How much do the electrons of Xe¹¹⁺ repel?

Xe¹¹⁺ (technetium-like xenon) has 43 electrons and a fixed nucleus, with H = Σᵢ(−½∇ᵢ² − 54/rᵢ) + W (continuum, nonrelativistic, atomic units), where W sums 1/rᵢⱼ over 903 pairs. Bound ⟨W⟩ and ⟨Σ1/rᵢ⟩ in an exact ground state, of energy E.

Bounds are rounded outwards (lower ones down, upper ones up). The gap and percentages come from the printed numbers.

The Hartree–Fock determinant [Kr] 4d⁷ ⁴F gives E ≤ −7194. So for any number t, a lower bound L on H + tW gives, in the ground state, t⟨W⟩ ≥ L − E ≥ L + 7194. Smearing the 43 electrons to Gaussians of width s lowers their repulsion, and their difference from a screening charge (charges q shaped like exp(−r²/a²)) has a positive Coulomb energy. Dropping that square gives Onsager's inequality W ≥ Σᵢu(rᵢ) − D, with u(r) = maxₛ[Σq erf(r/√(a² + s²))/r − 1/(√(2π)s)] and D = ΣΣqq′/√(π(a² + a′²)). That leaves independent electrons, whose lowest levels we add up. At t = 0, (q, a) = (1.8, 0.028), (6, 0.081), (16.7, 0.22), (18.4, 0.63) gives D ≤ 2495.99 (the unrounded sum of self-energies near 46.2, 177, 506, 214 and cross terms near 142, 153, 59.3, 482, 196, 520). At a few radii, with one term for each Gaussian and the smeared electron's self-energy last, adding the terms as rounded:

r | best s | u(r) | screened charge 54 − ru
0.02 | 0.020 | 53 + 80 + 85 + 33 − 20 = 231 | 49.4
0.05 | 0.029 | 33.1 + 70.7 + 83.5 + 32.9 − 13.8 = 206.4 | 43.7
0.1 | 0.045 | 17.9 + 52.4 + 78.7 + 32.6 − 8.9 = 172.7 | 36.7
0.2 | 0.074 | 9.0 + 29.7 + 64.9 + 31.7 − 5.4 = 129.9 | 28.0
0.5 | 0.17 | 3.60 + 12.00 + 33.03 + 26.55 − 2.35 = 72.83 | 17.6
1 | 0.35 | 1.80 + 6.00 + 16.69 + 17.48 − 1.14 = 40.83 | 13.2
2 | 0.84 | 0.90 + 3.00 + 8.34 + 9.13 − 0.47 = 20.90 | 12.2

Lower bounds on the filled levels of −½∇² − 54/r + u are 1s² −1234.12, 2s² −196.77, 2p⁶ −186.72, 3s² −47.44, 3p⁶ −43.01, 3d¹⁰ −34.57, 4s² −14.82, 4p⁶ −13.15, 4d⁷ −10.17, so E ≥ −4860.47 − 2495.99 ≥ −7357. That gap, 163 or 2.3% of the upper bound's size, gets divided by t, so t can't be small, while a large t distorts the atom.

The ground state's kinetic energy is |E| (virial theorem), so rescaling it gives the sharper 2|E| − t⟨W⟩ ≤ 2√(|E||L|). As |E| − √(|E||L|) grows with |E| here, 7194 may stand for |E|. The table shows both versions.

t | L | ⟨W⟩, plain | ⟨W⟩, rescaled
−1 | −10115 | ≤ 2921 | ≤ 2673
−0.95 | −9955 | ≤ 2907 | ≤ 2671
−0.7 | −9188 | ≤ 2849 | ≤ 2675
−0.5 | −8616 | ≤ 2844 | ≤ 2716
−0.3 | −8083 | ≤ 2964 | ≤ 2878
−0.2 | −7831 | ≤ 3185 | ≤ 3118
−0.1 | −7589 | ≤ 3950 | ≤ 3898
0.1 | −7136 | ≥ 580 | ≥ 581
0.2 | −6927 | ≥ 1335 | ≥ 1347
0.3 | −6731 | ≥ 1543 | ≥ 1568
0.5 | −6390 | ≥ 1608 | ≥ 1655
0.7 | −6112 | ≥ 1545 | ≥ 1608
1 | −5775 | ≥ 1419 | ≥ 1496

At t = −0.95, with u and D multiplied by 0.05, (q, a) = (1.6, 0.026), (5.6, 0.072), (16.3, 0.16), (19.7, 0.38) gives 0.05D ≤ 173.89 (the unrounded sum of self-energies near 1.96, 8.69, 33.1, 20.4 and cross terms near 6.60, 9.08, 4.67, 29.4, 16.1, 43.9) and, per electron, the lower bounds 1s² −1444.23, 2s² −354.08, 2p⁶ −353.42, 3s² −154.85, 3p⁶ −154.49, 3d¹⁰ −153.84, 4s² −86.24, 4p⁶ −86.05, 4d⁷ −85.72, so H + tW ≥ −9781.00 − 173.89 ≥ −9955. Hence ⟨W⟩ ≤ 2(7194 − √(7194 × 9955))/(−0.95) ≤ 2671.

At t = 0.5, with u and D multiplied by 1.5, (q, a) = (2, 0.03), (7.1, 0.094), (17.9, 0.3), (10.2, 1.1) gives 1.5D ≤ 2638.66 (the unrounded sum of self-energies near 79.8, 321, 639, 56.6 and cross terms near 244, 201, 31.4, 684, 111, 271) and, per electron, the lower bounds 1s² −1172.52, 2s² −155.33, 2p⁶ −142.19, 3s² −22.63, 3p⁶ −17.67, 3d¹⁰ −8.39, 4s² −1.72, 4p⁶ −0.54, 7 at the edge of the continuum −0.01, so H + tW ≥ −3750.77 − 2638.66 ≥ −6390. Hence ⟨W⟩ ≥ 2(7194 − √(7194 × 6390))/0.5 ≥ 1655.

So 1655 ≤ ⟨W⟩ ≤ 2671, around the determinant's 2366. The width is 43% of that value and 6.2 times the energy gap, and rescaling removed 18% of the plain interval. The virial theorem also gives 54⟨Σ1/rᵢ⟩ = ⟨W⟩ + 2|E|, so ⟨Σ1/rᵢ⟩ is between (1655 + 14388)/54 ≥ 297 and (2671 + 14714)/54 ≤ 322. The determinant has 2 × 53.5 + 2 × 12.3 + 6 × 12.3 + 2 × 4.5 + 6 × 4.4 + 10 × 4.3 + 2 × 1.9 + 6 × 1.8 + 7 × 1.6 ≈ 310, subshell by subshell. The ratio of repulsion to nuclear attraction, ⟨W⟩/(⟨W⟩ + 2|E|), lies between 0.101 and 0.157.